Rabi model with a Stark term: bounds on ⟨a†a⟩

A doublet (σz = ±1, σ₊ = σ₋† = |↑⟩⟨↓|) couples to an untruncated oscillator a. In units of a's quantum,
H = a†a + 0.25σz − 0.5σz a†a + (a + a†)(σ₊ + σ₋).
Enclose ⟨a†a⟩ in the lowest of the states that H connects to |0,↑⟩ (no quanta).

Bounds are rounded outwards (lower ones down, upper ones up), and pivots are rounded down. Widths come from the printed numbers.

aσ₋ annihilates |0,↑⟩, and a†σ₋ and a†σ₊ alternately generate |0,↑⟩, |1,↓⟩, |2,↑⟩, |3,↓⟩, |4,↑⟩, …. In this chain d(n) = ⟨n|H|n⟩ and β(n) = ⟨n−1|H|n⟩², counting sites from 0.
|2j,↑⟩: d(2j) = 2j + 0.25 − 0.5(2j) = j + 0.25, β(2j) = 2j.
|2j+1,↓⟩: d(2j+1) = (2j+1) − 0.25 + 0.5(2j+1) = 3j + 1.25, β(2j+1) = 2j+1.
Thus d = 0.25, 1.25, 1.25, 4.25, 2.25, 7.25, 3.25, 10.25, … and β = 0, 1, 2, 3, 4, 5, 6, 7, ….

The lowest state is a trial state for H + εa†a, whose lowest level therefore obeys E(ε) ≤ E(0) + ε⟨a†a⟩. So E(0) is needed from above, and E(±ε) from below. The state ψ = (161, −199, 200, −96, 78, −27, 19, −5, 3) has Σψ² = 121946 and Σdψ² = 6480.25 + 49501.25 + 50000 + 39168 + 13689 + 5285.25 + 1173.25 + 256.25 + 38.25 = 165591.5, and the links subtract 2(32039√1 + 39800√2 + 19200√3 + 7488√4 + 2106√5 + 513√6 + 95√7 + 15√8) ≥ 285631, so ⟨H⟩ ≤ (165591.5 − 285631)/121946 ≤ −0.9843. Its own value of a†a, (39601 + 80000 + 27648 + 24336 + 3645 + 2166 + 175 + 72)/121946 ≈ 1.46, is no bound.

For ε = 0.05, d(2j) = 1.1j + 0.25 and d(2j+1) = 3.1j + 1.3. For any weight q > 0, a link can lower the energy by at most qψ(n)² + (β/q)ψ(n−1)², by a completed square. So H ≥ diag R, with R(n) = d(n) − q(n) − β(n+1)/q(n+1) and q(0) = 0. The weights q(2j) = 0.32(2j) and q(2j+1) = 2j+1 give
R(2j) = 1.1j + 0.25 − 0.32(2j) − 1 = 0.46j − 0.75,
R(2j+1) = 3.1j + 1.3 − (2j+1) − 3.125 = 1.1j − 2.825.
Beyond site 8, R(n) ≥ R(10) = 1.55 ≥ x = −0.915, so there the pivots of H − x, eliminated inwards by p(n) = d(n) − x − β(n+1)/p(n+1), are at least q(n). From q(9) = 9, rounding down:
p(8): 5.565 − 9/9 → 4.565
p(7): 11.515 − 8/4.565 → 9.7625
p(6): 4.465 − 7/9.7625 → 3.7479
p(5): 8.415 − 6/3.7479 → 6.8141
p(4): 3.365 − 5/6.8141 → 2.6312
p(3): 5.315 − 4/2.6312 → 3.7947
p(2): 2.265 − 3/3.7947 → 1.4744
p(1): 2.215 − 2/1.4744 → 0.8585
p(0): 1.165 − 1/0.8585 → 0.0001
All are positive, so E(0.05) ≥ −0.915.

For ε = −0.05, d(2j) = 0.9j + 0.25 and d(2j+1) = 2.9j + 1.2. The same q gives R(2j) = 0.26j − 0.75 and R(2j+1) = 0.9j − 2.925. Beyond site 8, R(n) ≥ R(10) = 0.55 ≥ x = −1.061, and from q(9) = 9:
p(8): 4.911 − 9/9 → 3.911
p(7): 10.961 − 8/3.911 → 8.9154
p(6): 4.011 − 7/8.9154 → 3.2258
p(5): 8.061 − 6/3.2258 → 6.2009
p(4): 3.111 − 5/6.2009 → 2.3046
p(3): 5.161 − 4/2.3046 → 3.4253
p(2): 2.211 − 3/3.4253 → 1.3351
p(1): 2.261 − 2/1.3351 → 0.7629
p(0): 1.311 − 1/0.7629 → 0.0002
So E(−0.05) ≥ −1.061.

Hence ⟨a†a⟩ ≥ (−0.915 + 0.9843)/0.05 = 1.386 and ⟨a†a⟩ ≤ (−0.9843 + 1.061)/0.05 = 1.534. With more digits in the energies, and ⟨a†a⟩ ≈ 1.46 as the scale:
last site kept | ε | lower | upper | width/⟨a†a⟩
4 | ±0.1 | 0.96 | 4.18 | 2.2
4 | ±0.01 | −2.56 | 5.54 | 5.5
4 | ±0.001 | −38.9 | 41.8 | 55
8 | ±0.1 | 1.32 | 1.62 | 0.21
8 | ±0.01 | 1.434 | 1.479 | 0.031
8 | ±0.001 | 1.37 | 1.54 | 0.12
14 | ±0.1 | 1.32 | 1.61 | 0.20
14 | ±0.01 | 1.442 | 1.470 | 0.019
14 | ±0.001 | 1.4545 | 1.4574 | 0.0020

The curvature −E″(0) ≈ 2.8 adds about 2.8|ε| to the width at small ε, while errors in the energies are divided by |ε|. From the row with last site 14 and ε = ±0.001, 1.4545 ≤ ⟨a†a⟩ ≤ 1.4574.